A local average in the two-species Widom–Rowlinson gas on the martini lattice

The infinite martini lattice has sites A, B, C and D in each cell (x,y). The bonds are A–B, A–C, A–D(0,−1), B–C, B–D(−1,0), C–D and their translates, where a bare letter means cell 0. Each site is empty (0, with n = 0) or holds a particle a or b (n = 1). cᵢⱼ is 1 for two particles of different species and otherwise 0. The Boltzmann weight has a factor (1 − cᵢⱼ) for each bond and 2^nᵢ for each site. Bound ⟨nᵢ⟩ on site C, averaged over the lattice's symmetries, in any periodic Gibbs state.

Bounds are rounded outwards (lower ones down, upper ones up), and the gaps between them come from the printed numbers.

Averaging over lattice symmetries and permuting the species keeps a state Gibbs. In a Gibbs state any finite set of free sites has Boltzmann probabilities given its boundary (the Dobrushin–Lanford–Ruelle equations), but the boundary's distribution is unknown. So any quantity's average lies between its least and greatest conditional mean, and terms that average to zero by symmetry may be added to it first. The tables give these conditional means, with one boundary state for each distinct row of means, and in each ⟨X⟩ is the wanted average. Boundary states that break an exclusion, or leave the free sites no allowed state, cannot occur and are left out.

Let site 0 = A be free, with the boundary 1 = B, 2 = C, 3 = D(0,−1). Take X = n₀, Y = (n₁ + n₂)/2, V = (n₀n₁ + n₀n₂)/2 and W = n₁n₂. By symmetry ⟨X⟩ = ⟨Y⟩ and ⟨V⟩ = ⟨W⟩.
boundary | odds 0:a:b | X | Y | V | W | X − (4/7)(X − Y) + (2/7)(V − W) | X − (1/6)(X − Y) + (1/8)(V − W)
000 | 1:2:2 | 4/5 | 0 | 0 | 0 | 0.343 | 0.667
00a | 1:2:0 | 2/3 | 0 | 0 | 0 | 2/7 | 0.556
0a0 | 1:2:0 | 2/3 | 1/2 | 1/3 | 0 | 0.667 | 49/72
0ab | 1:0:0 | 0 | 1/2 | 0 | 0 | 2/7 | 0.083
aa0 | 1:2:0 | 2/3 | 1 | 2/3 | 1 | 0.762 | 49/72
aab | 1:0:0 | 0 | 1 | 0 | 1 | 2/7 | 0.042
X − (4/7)(X − Y) + (2/7)(V − W) is least at 00a, 0ab and aab, so ⟨X⟩ ≥ 2/7. X − (1/6)(X − Y) + (1/8)(V − W) is greatest at 0a0 and aa0, so ⟨X⟩ ≤ 49/72.

Let sites 0 = D(0,−1) and 1 = A be free, with the boundary 2 = B(1,−1), 3 = C(0,−1), 4 = B, 5 = C. Take X = n₁, Y = (n₄ + n₅)/2, V = (n₁n₄ + n₁n₅)/2 and W = n₄n₅. By symmetry ⟨X⟩ = ⟨Y⟩ and ⟨V⟩ = ⟨W⟩.
boundary | odds 00:0a:0b:a0:aa:b0:bb | X | Y | V | W | X − (20/61)(X − Y) + (7/34)(V − W) | X − (1/6)(X − Y) + (1/8)(V − W)
0000 | 1:2:2:2:4:2:4 | 12/17 | 0 | 0 | 0 | 0.474 | 0.588
000a | 1:2:0:2:4:2:0 | 6/11 | 1/2 | 3/11 | 0 | 0.587 | 0.572
00aa | 1:2:0:2:4:2:0 | 6/11 | 1 | 6/11 | 1 | 0.601 | 0.564
0a00 | 1:2:2:2:4:0:0 | 8/11 | 0 | 0 | 0 | 0.489 | 0.606
0a0a | 1:2:0:2:4:0:0 | 2/3 | 1/2 | 1/3 | 0 | 0.681 | 49/72
0a0b | 1:0:2:2:0:0:0 | 2/5 | 1/2 | 1/5 | 0 | 0.474 | 0.442
0aaa | 1:2:0:2:4:0:0 | 2/3 | 1 | 2/3 | 1 | 0.707 | 49/72
0abb | 1:0:2:2:0:0:0 | 2/5 | 1 | 2/5 | 1 | 0.47319 | 0.425
ab00 | 1:2:2:0:0:0:0 | 4/5 | 0 | 0 | 0 | 0.538 | 0.667
X − (20/61)(X − Y) + (7/34)(V − W) is least at 0abb, so ⟨X⟩ ≥ 0.4731. X − (1/6)(X − Y) + (1/8)(V − W) is greatest at 0a0a and 0aaa, so ⟨X⟩ ≤ 49/72.

Using every such identity gives a linear program for the boundary states' probabilities. Each row below adds one set of free sites, which replaces any that it contains. Gaps are relative to |⟨nᵢ⟩|, which is 0.602 at the Monte Carlo estimate.
region added | unknowns | ⟨nᵢ⟩ ≥ | ⟨nᵢ⟩ ≤ | gap | time
each single site | 14 | 0.374 | 0.680 | 51% | 0.01 s
A, B | 16 | 0.409 | 0.680 | 45% | <0.01 s
D(0,−1), A | 29 | 0.559 | 0.671 | 19% | 0.01 s
A, B, C | 25 | 0.560 | 0.671 | 18% | 0.01 s
D(−1,0), A, B | 47 | 0.565 | 0.648 | 14% | 0.02 s
D(−1,0), A, B, C | 25 | 0.572 | 0.647 | 12% | <0.01 s
D(0,−1), A(1,−1), B(1,−1), A, B | 95 | 0.574 | 0.637 | 10% | 0.06 s
D(0,−1), A(1,−1), B(1,−1), A, B, C | 122 | 0.583 | 0.627 | 7.3% | 0.2 s
D(0,−1), A(1,−1), B(1,−1), C(1,−1), A, B, C | 70 | 0.585 | 0.627 | 7.0% | 0.2 s

In row 7, the range is [0.470, 0.706] from one region and its own symmetries alone, [0.551, 0.650] with identities between single sites and [0.573, 0.638] with those between pairs. The largest shifts, in total variation, that each neighbour alone can cause in a site's distribution sum to as much as 3×2/3 = 2.00, so Dobrushin's criterion does not apply. With the weight 2^(nᵢ) changed to w^(nᵢ), row 7 gives [0.497, 0.532] at w = 5/4, [0.527, 0.572] at w = 3/2, [0.635, 0.728] at w = 3 and [0.700, 0.823] at w = 5.